Building Bazley's bound for ¹Σ⁺, ³Σ⁺ and ³Π in BeHe₂⁶⁺ (line with spacings R and 2R, R = 1 bohr)

Two electrons move in the continuum around fixed nuclei: Be, He(1) and He(2) lie on a line in that order, with spacings R and 2R, where R = 1. In atomic units Ĥ = h₁ + h₂ + 1/r₁₂, with h = −∇²/2 − 4/r_Be − 2/r_He(1) − 2/r_He(2). Energies omit the nuclear repulsion, 8/1 + 4/2 + 8/3 ≈ 12.667. The point group is C∞v, of whose rotations about the z axis only multiples of 45° are used to sort the states. In each of the sectors ¹Σ⁺ (totally symmetric), ³Σ⁺ and ³Π (transforming like x), the levels are E₀ ≤ E₁ ≤ …, with each multiplet counted once. Which configurations carry the lower bound on E₀?

Bounds are rounded outwards (lower ones down, upper ones up). Gaps and percentages come from the printed numbers.

The states of h below −1.38 are counted by the eigenvalues above 1 of its Birman–Schwinger kernel. Expanding that in 1950 Sturmians, with a bound on the rest, shows that eigenvalue number 34 is at most 0.984, so there are only 33: 11×σ + 7×π + 3×δ + φ. Gaussian orbitals |i⟩ approximate those, and 4×σ + 2×π more, marked °, allow for correlation. Bounds on their residuals prove h ≥ Σ eᵢ|i⟩⟨i| − 1.38(1 − P), where P projects on all 41. These are the main ones used below, with their radius about the centre of charge, their mean inverse distance from each kind of centre (which shows where they sit) and their e:

orbital | √⟨r²⟩ | ⟨1/r_Be⟩ | ⟨1/r_He(1)⟩ | ⟨1/r_He(2)⟩ | e
1σ | 1.05 | 3.95 | 1.07 | 0.34 | −10.762
2σ | 0.745 | 1.23 | 2.32 | 0.48 | −6.338
3σ | 1.96 | 0.41 | 0.61 | 1.89 | −4.412
1π | 1.32 | 1.11 | 0.93 | 0.37 | −4.321
4σ | 1.9 | 1.08 | 0.65 | 0.34 | −3.735
5σ | 1.6 | 0.86 | 0.92 | 0.76 | −3.056
2π | 1.8 | 0.65 | 0.70 | 0.52 | −2.960
6σ | 2.0 | 0.65 | 0.81 | 0.52 | −2.856
3π | 2.5 | 0.54 | 0.56 | 0.37 | −2.333
4π | 2.5 | 0.49 | 0.47 | 0.54 | −2.131
8σ | 3.2 | 0.51 | 0.38 | 0.32 | −1.985
5π | 3.3 | 0.40 | 0.41 | 0.33 | −1.731
8π° | 1.8 | 1.87 | 0.82 | 0.33 | −0.955
13σ° | 2.1 | 1.94 | 0.97 | 0.90 | −0.679
15σ° | 2.1 | 2.18 | 0.91 | 1.40 | −0.196

Without repulsion a configuration has its bare energy, the sum of its e. A state with an electron outside P is only known to lie above −10.762 − 1.38 = −12.142, a ceiling on every bound from these orbitals. Bazley's projection restores part of the repulsion: by Cauchy–Schwarz, 1/r₁₂ is at least the operator that is (Q r₁₂ Q)⁻¹ on a set Q of configurations and 0 elsewhere, so that replacement lowers every level. A bound is set either by an eigenvalue of the matrix inside Q or by something left outside. Q starts from the lowest configuration. Each later step adds the lowest one outside if that holds the bound down, and otherwise the one that gains most at that step. The first few give a certificate: with their bare energies D on a diagonal and a rounded matrix M ≥ Q r₁₂ Q, completing squares in D + M⁻¹ − x leaves as many negative ones as there are eigenvalues below x. That is done with the exact M⁻¹ and shown rounded, without terms under 0.0005, and rounding M and x can leave it a little below the table's row for the same configurations. The conclusions use each table's last row, and not these short certificates.

¹Σ⁺ has 15·16/2 (σ⊗σ) + 9·10/2 (π⊗π) + 3·4/2 (δ⊗δ) + 1·2/2 (φ⊗φ) = 172 configurations. From above, 256 correlated Gaussians give −19.1719, which leaves 2.3521 to recover from bare (1σ)².

added to Q | its bare energy | bound set by | E₀ ≥ | recovered
(1σ)² | −10.762 − 10.762 = −21.524 | Q's matrix | −19.731 | 76.2%
1σ 2σ | −10.762 − 6.338 = −17.100 | Q's matrix | −19.692 | 77.9%
1σ 4σ | −10.762 − 3.735 = −14.497 | Q's matrix | −19.657 | 79.4%
1σ 13σ° | −10.762 − 0.679 = −11.441 | Q's matrix | −19.644 | 79.9%
1σ 15σ° | −10.762 − 0.196 = −10.958 | Q's matrix | −19.624 | 80.8%
1σ 8σ | −10.762 − 1.985 = −12.747 | Q's matrix | −19.604 | 81.6%
1σ 6σ | −10.762 − 2.856 = −13.618 | Q's matrix | −19.587 | 82.4%
all 172 |  | Q's matrix | −19.431 | 89.0%

For the first three, with x = −19.662:

rows of M | rows of M⁻¹, to four decimals | diagonal of D + M⁻¹ − x
0.559  −0.131  −0.135 | 1.8816  0.2178  0.1724 | 0.0196
−0.131  1.070  0.078 | 0.2178  0.9637  −0.0333 | 3.5257
−0.135  0.078  1.375 | 0.1724  −0.0333  0.7461 | 5.9111

The quadratic form is about 5.911(v₃ + 0.029v₁ − 0.006v₂)² + 3.525(v₂ + 0.062v₁)² + 0.0010v₁². Outside Q nothing is below 1σ 3σ at −15.174, so E₀ ≥ −19.662, against the table's −19.657.

³Σ⁺ has 15·14/2 (σ⊗σ) + 9·8/2 (π⊗π) + 3·2/2 (δ⊗δ) = 144 configurations. From above, 256 correlated Gaussians give −16.1080, which leaves 0.9920 to recover from bare 1σ 2σ.

added to Q | its bare energy | bound set by | E₀ ≥ | recovered
1σ 2σ | −10.762 − 6.338 = −17.100 | Q's matrix | −16.245 | 86.2%
1σ 5σ | −10.762 − 3.056 = −13.818 | Q's matrix | −16.237 | 87.0%
1σ 3σ | −10.762 − 4.412 = −15.174 | Q's matrix | −16.227 | 88.0%
2σ 4σ | −6.338 − 3.735 = −10.073 | Q's matrix | −16.220 | 88.7%
1σ 6σ | −10.762 − 2.856 = −13.618 | Q's matrix | −16.215 | 89.2%
2σ 13σ° | −6.338 − 0.679 = −7.017 | Q's matrix | −16.211 | 89.6%
1σ 15σ° | −10.762 − 0.196 = −10.958 | Q's matrix | −16.207 | 90.0%
all 144 |  | Q's matrix | −16.161 | 94.7%

For the first three, with x = −16.228:

rows of M | rows of M⁻¹, to four decimals | diagonal of D + M⁻¹ − x
1.170  −0.159  −0.189 | 0.8800  0.0963  0.0753 | 0.0080
−0.159  1.799  −0.444 | 0.0963  0.5892  0.1007 | 2.9992
−0.189  −0.444  2.778 | 0.0753  0.1007  0.3812 | 1.4352

The quadratic form is about 2.999(v₂ + 0.032v₁ + 0.034v₃)² + 1.432(v₃ + 0.050v₁)² + 0.0012v₁². Outside Q nothing is below 1σ 4σ at −14.497, so E₀ ≥ −16.228, against the table's −16.227.

³Π has 15·9 (σ⊗π) + 9·3 (π⊗δ) + 3·1 (δ⊗φ) = 165 configurations. From above, 256 correlated Gaussians give −14.1143, which leaves 0.9687 to recover from bare 1σ 1π.

added to Q | its bare energy | bound set by | E₀ ≥ | recovered
1σ 1π | −10.762 − 4.321 = −15.083 | Q's matrix | −14.254 | 85.6%
1σ 3π | −10.762 − 2.333 = −13.095 | Q's matrix | −14.243 | 86.7%
1σ 2π | −10.762 − 2.960 = −13.722 | Q's matrix | −14.235 | 87.5%
1σ 4π | −10.762 − 2.131 = −12.893 | Q's matrix | −14.228 | 88.3%
1σ 8π° | −10.762 − 0.955 = −11.717 | Q's matrix | −14.217 | 89.4%
1π 4σ | −4.321 − 3.735 = −8.056 | Q's matrix | −14.210 | 90.1%
1σ 5π | −10.762 − 1.731 = −12.493 | Q's matrix | −14.206 | 90.5%
all 165 |  | Q's matrix | −14.170 | 94.3%

For the first three, with x = −14.236:

rows of M | rows of M⁻¹, to four decimals | diagonal of D + M⁻¹ − x
1.206  −0.221  0.237 | 0.8585  0.0659  −0.0879 | 0.0115
−0.221  2.345  −0.401 | 0.0659  0.4465  0.0812 | 1.5875
0.237  −0.401  2.014 | −0.0879  0.0812  0.5230 | 1.0370

The quadratic form is about 1.588(v₂ + 0.041v₁ + 0.051v₃)² + 1.033(v₃ − 0.088v₁)² + 0.0007v₁². Outside Q nothing is below 1σ 4π at −12.893, so E₀ ≥ −14.236, against the table's −14.235.

Taking out of the full Q every configuration with an orbital of one symmetry lowers the bounds by:

orbitals | ¹Σ⁺ | ³Σ⁺ | ³Π
σ | 2.093 (to bare (1σ)²) | 0.939 (to bare 1σ 2σ) | 0.913 (to bare 1σ 1π)
π | 0.049 | 0.006 | 0.913 (to bare 1σ 1π)
δ | under 0.001 | under 0.001 | 0.004
φ | under 0.001 | unused | under 0.001

The full bounds took 32 s. In the vector that attains each (uncertified), the slack comes from the projected repulsion and from replacing h by e. Those two parts reach from the unrounded bound up to that vector's own true energy, and so need not add up to the gap to the Gaussians' upper bound. That gap is also given relative to the ionization energy (the ion's ground energy, from a separate trial function, less this level's upper bound: −10.727 + 19.171 = 8.444 for ¹Σ⁺, −10.727 + 16.108 = 5.381 for ³Σ⁺, −10.727 + 14.114 = 3.387 for ³Π).

sector | leading weights | true − projected repulsion | ⟨h₁ + h₂⟩ − bare | gap
¹Σ⁺ | (1σ)² 0.985, 1σ 2σ 0.0078, 1σ 4σ 0.0027 | 2.2134 − 2.0022 = 0.2112 | 0.0722 | 0.2591 (3.1%)
³Σ⁺ | 1σ 2σ 0.991, 1σ 3σ 0.0042, 1σ 5σ 0.0015 | 0.9255 − 0.9144 = 0.0111 | 0.0437 | 0.0530 (0.98%)
³Π | 1σ 1π 0.973, 1σ 2π 0.016, 1σ 3π 0.0048 | 0.8800 − 0.8625 = 0.0175 | 0.0443 | 0.0557 (1.6%)